Delsarte–Yudin and Cohn–Woo three-point bounds for 20 axes on ℝP³ with the Gaussian core exp(−8r²)

N = 20 undirected axes in ℝ⁴ act as classical particles. Two at an angle θ have the distance r = sin θ. (As unit quaternions they are orientations of a rigid body, and θ is half the rotation angle.) The energy E sums exp(−8r²) over all 190 pairs, and E₀ is its minimum.

Bounds are rounded outwards (lower ones down, upper ones up). The percentages that pairs and triples leave or close come from the printed bounds.

With t = cos²θ, a pair has f(t) = exp(8t − 8). The zonal polynomials of ℝP³ are P₁ = (4t − 1)/3, P₂ = (16t² − 12t + 1)/5, P₃ = (64t³ − 80t² + 24t − 1)/7, P₄ = (256t⁴ − 448t³ + 240t² − 40t + 1)/9, … By the addition theorem, each structure factor S_k = 1 + (1/10) Σ_pairs P_k(t) is a sum of squares. For h = Σ c_k P_k,
E = 200 c₀ − 10 h(1) + Σ_pairs (f − h) + 10 Σ_(k≥1) c_k S_k,
so E₀ ≥ 200 c₀ − 10 h(1) if h ≤ f and c₁, c₂, … ≥ 0.

Where should h touch f? The uniform moments are ⟨t^j⟩ = 1/4, 1/8, 5/64, … If S₁ to S_m vanished, a particle's 19 partners would have Σ t^j = 20⟨t^j⟩ − 1 = 4, 3/2, 9/16, … up to j = m. Rule m, the Gauss or Radau quadrature for these sums, puts w partners at each root t of a polynomial. As f's derivatives are nonnegative, its Hermite interpolant there is an h ≤ f. Each has c_k ≥ 0, and proves E₀ ≥ 10 Σ w f. The last column is the rule's own 1 + Σ w P_(m+1)(t), which no real configuration can make negative. All entries are calculated from the unrounded t and w.
m | polynomial | t (w) | f(t) | lower bound | S_(m+1)
1 | 19t − 4 | 4/19 (19) | 0.001808 | 0.343 | −2.1
2 | t(8t − 3) | 0 (8.33), 3/8 (10.67) | 0.0003355, 0.006738 | 0.7466 | 0
The rule for m = 3 is the same. Rule 2 has S₄ = 3.3, S₅ = −0.45, S₆ = 0.96, S₇ = 1.3, S₈ = 1.7. Imposing S_k ≥ 0 up to k = 14 gives 0.7640.

For an explicit h of degree 2, round the nodes to 0, 0.4, 0.4 (doubled where h is tangent). Calculated unrounded and shown to 7 decimals, f's divided differences are
order 0: 0.0003355, 0.0082297, 0.0082297
order 1: 0.0197357, 0.065838
order 2: 0.1152557
h = 0.0003355 + 0.0197357t + 0.1152557t(t − 0.4)
= 0.0003355 − 0.0263666t + 0.1152557t²
= 0.0081508 + 0.0450564 P₁ + 0.0360174 P₂.
Here f − h = t(t − 0.4)² f⁽³⁾(ξ)/6 ≥ 0, h(1) = 0.0892246 and E₀ ≥ 0.737.

Could real particles follow rule 2? Call its shells A, B. The polynomials ℓ_a = Σ ℓ_ak P_k that are 1 on shell a and 0 on the others are 0.3333 − 2 P₁, 0.6667 + 2 P₁. Sums of their products would be uniform averages, so a pair in shell c, at t, would carry 20 Σ ℓ_ak ℓ_bk P_k(t)/n_k − ℓ_a(1)δ_bc − ℓ_b(1)δ_ac triangles with the other sides a and b, where n_k = 1, 9 counts harmonics. The table uses the unrounded t and ℓ.
ab on c | Gram determinant (best signs) | count
AA on A | 1 | 2.593
AB on A | 0.625 | 4.741
BB on A | 0.25 | 5.926
AA on B | 0.625 | 3.704
AB on B | 0.25 | 4.63
BB on B | 0.334 | 5.037
The counts aren't all integers.

For three distinct particles x, y, z let u = x·y, v = x·z, p = y·z − uv and q = (1 − u²)(1 − v²). The zonal polynomials of the azimuths about x become Q₀ = 1, Q₁ = p, Q₂ = (3p² − q)/2, Q₃ = (5p³ − 3pq)/2, Q₄ = (35p⁴ − 30p²q + 3q²)/8, Q₅ = (63p⁵ − 70p³q + 15pq²)/8, … Averaged over triples, for i, j of the parity of k, M_k[i, j] = 18⟨u^i v^j Q_k⟩ + ⟨u^(i+j) (1 − u²)^k⟩ is positive semidefinite, by the same addition theorem, and the Gram determinant requires q ≥ p². A semidefinite program adds this up to total degree D, and interval arithmetic verifies its bound.
D | moments | nearest shells t (w) with w > 0.06, uncertified | lower bound | seconds
8 | 14 | 0.01 (8.7), 0.38 (10.3) | no gain | 0.2
12 | 33 | 0.01 (8.7), 0.38 (10.3) | no gain | 0.3
16 | 63 | 0 (2.8), 0.02 (6.2), 0.39 (9.9) | 0.7774 | 0.6
20 | 107 | 0.004 (5.5), 0.04 (3.7), 0.39 (9.8) | 0.7828 | 4.5
24 | 168 | 0.01 (6.8), 0.06 (2.5), 0.39 (9.8) | 0.7842 | 30

The best of 1000 numerical descents has, numerically, 4 kinds of site (12 + 4 + 3 + 1). Its pairs lie at t = 0 (×22), 0.002 (×24), 0.013 (×24), 0.015 (×6), 0.095 (×6), 1/9 (×6), 0.216 (×12), 0.323 (×6), 1/3 (×12), 0.346 (×12), 0.423 (×24), 0.427 (×24), 0.438 (×12), where f = 0.0003355, 0.0003395, 0.0003722, 0.0003793, 0.0007151, 0.0008160, 0.001885, 0.004450, 0.004828, 0.005352, 0.009883, 0.01023, 0.01116 (at the unrounded t). Its verified energy gives 0.7842 ≤ E₀ ≤ 0.8241. Pairs alone leave 7.3% of the upper bound. Triples close 0% of that at D = 8, 0% at D = 12, 22.3% at D = 16, 31.3% at D = 20 and 33.6% at D = 24, leaving 4.8%.

At D = 16 the gain over pairs (uncertified) falls to 78% without q ≥ p², 72% without M₁, 93% without M₂, 91% without M₃ and 34% without M₄. It stays above 95% without any one of M₀ and M₅. These tests don't cover the other constraints. At D = 24, S₁ to S₆ are 0, 0.00021, 0.19, 2.8, 0.29, 0.38 in the relaxed optimum (where 0 means under 10⁻⁴) and 0.0021, 0.017, 0.25, 2.7, 0.26, 0.75 in the trial. On the trial, the certificate's slack comes from penalized triangles (30%), M₄ (15%), M₀ (12%), M₃ (8%), M₂ (8%), M₆ (7%), M₇ (6%) and smaller terms (14%).